The one-dimensional soft-Coulomb model of He

Two electrons on a continuous line repel by w(r) = 1/√(r² + 0.5625), in atomic units. A nucleus of charge 2 attracts each with v(x) = −2/√(x² + 0.5625). E is the lowest singlet, and E′ the lowest triplet.

Bounds, including those on v, orbital energies and Onsager's cost, are rounded outwards (lower ones down, upper ones up). Gaps and the percentage recovered come from the printed numbers.

Cutting the line at ±12 with Neumann conditions can only lower E, and v ≥ −0.167 outside. With one or two electrons out there, their repulsion dropped and the rest bounded as below, the energy is at least −1.902 − 0.167 = −2.069 or −2 × 0.167 = −0.334. So a lower bound for |x| < 12 holds on the whole line, up to −2.069.

At the nucleus, v(0) = −8/3. Inside the cuts, orbitals 1 to 7 have energies of at least −1.902, −0.904, −0.524, −0.334, −0.237, −0.183, −0.132. Dropping w gives E ≥ −2 × 1.902 = −3.804.

Onsager: w is positive definite, so the two electrons with countercharge 1.4 at 0 have energy ≥ 0, self-terms included. In place of their repulsion, v becomes −0.6/√(x² + 0.5625), at a cost of ½(2 + 1.4²)w(0) ≤ 2.640. The new levels inside the cuts give E ≥ −2 × 0.461 − 2.640 = −3.562, recovering 26% of w's effect (about 0.935).

A preliminary trial state gives E ≤ −2.86. Bazley's inequality w ≥ P[P(w + c)⁻¹P]⁻¹P − c holds for any projection P and shift c > 0. If P keeps the orbital products with energy under the cutoff −2.86 + c, all others stay at or above −2.86, and a finite matrix gives the bound. For the orbitals (1,1) alone, ⟨w⟩ ≈ 0.976 would become 1/1.075 − 0.05 ≈ 0.880 at c = 0.05. The cutoff −2.81 keeps one singlet and gives −2.924. The best trial state's main configurations in the first eight orbitals have these uncertified weights.
orbitals | energy | in that matrix's lowest state | in the best trial state (hard-wall orbitals)
(1,1) | −2 × 1.902 = −3.804 | 1.0000 | 0.9703
(1,3) | −1.902 − 0.524 = −2.426 | left out | 0.0174
(2,2) | −2 × 0.904 = −1.808 | left out | 0.0061
(1,5) | −1.902 − 0.237 = −2.139 | left out | 0.0017
(1,7) | −1.902 − 0.132 = −2.034 | left out | 0.0011
(2,4) | −0.904 − 0.334 = −1.238 | left out | 0.0005
all others | – | under 0.0005 | 0.0029

Rayleigh–Ritz with walls at ±12 gives upper bounds, and gaps are relative to w's effect, 0.935.
c | cutoff | Neumann states | lower | upper | gap | time
0.05 | −2.81 | 1 | −2.924 | −2.827 | 10% | 50 ms
0.5 | −2.36 | 3 | −2.889 | −2.845 | 4.7% | 60 ms
1 | −1.86 | 8 | −2.877 | −2.849 | 3.0% | 60 ms
2 | −0.86 | 22 | −2.8714 | −2.8651 | 0.67% | 70 ms
3 | 0.14 | 68 | −2.8702 | −2.8675 | 0.29% | 90 ms
5 | 2.14 | 168 | −2.86948 | −2.86877 | 0.076% | 0.11 s
10 | 7.14 | 405 | −2.869287 | −2.869201 | 0.0092% | 0.32 s
30 | 27.14 | 1348 | −2.8692687 | −2.8692657 | 0.00032% | 4.8 s
So −2.8692687 ≤ E ≤ −2.8692657. The trial state has ⟨w⟩ ≈ 0.883 and largest natural occupations 1.983, 0.015, 0.002, under 0.001.

The same method encloses the other state.
state | bound without w (inside the cuts) | main orbitals and weight | lower | upper | minus E
lowest triplet | −2.806 | (1,2), 94% | −2.2772504 | −2.2772469 | [0.5920153, 0.5920218]

Heavier nuclei give:
nuclear charge | E | E′ − E
3 | [−5.02145, −5.02141] | [1.01198, 1.01205]
4 | [−7.26389, −7.26384] | [1.38182, 1.38191]
6 | [−11.89444, −11.89441] | [2.02165, 2.02170]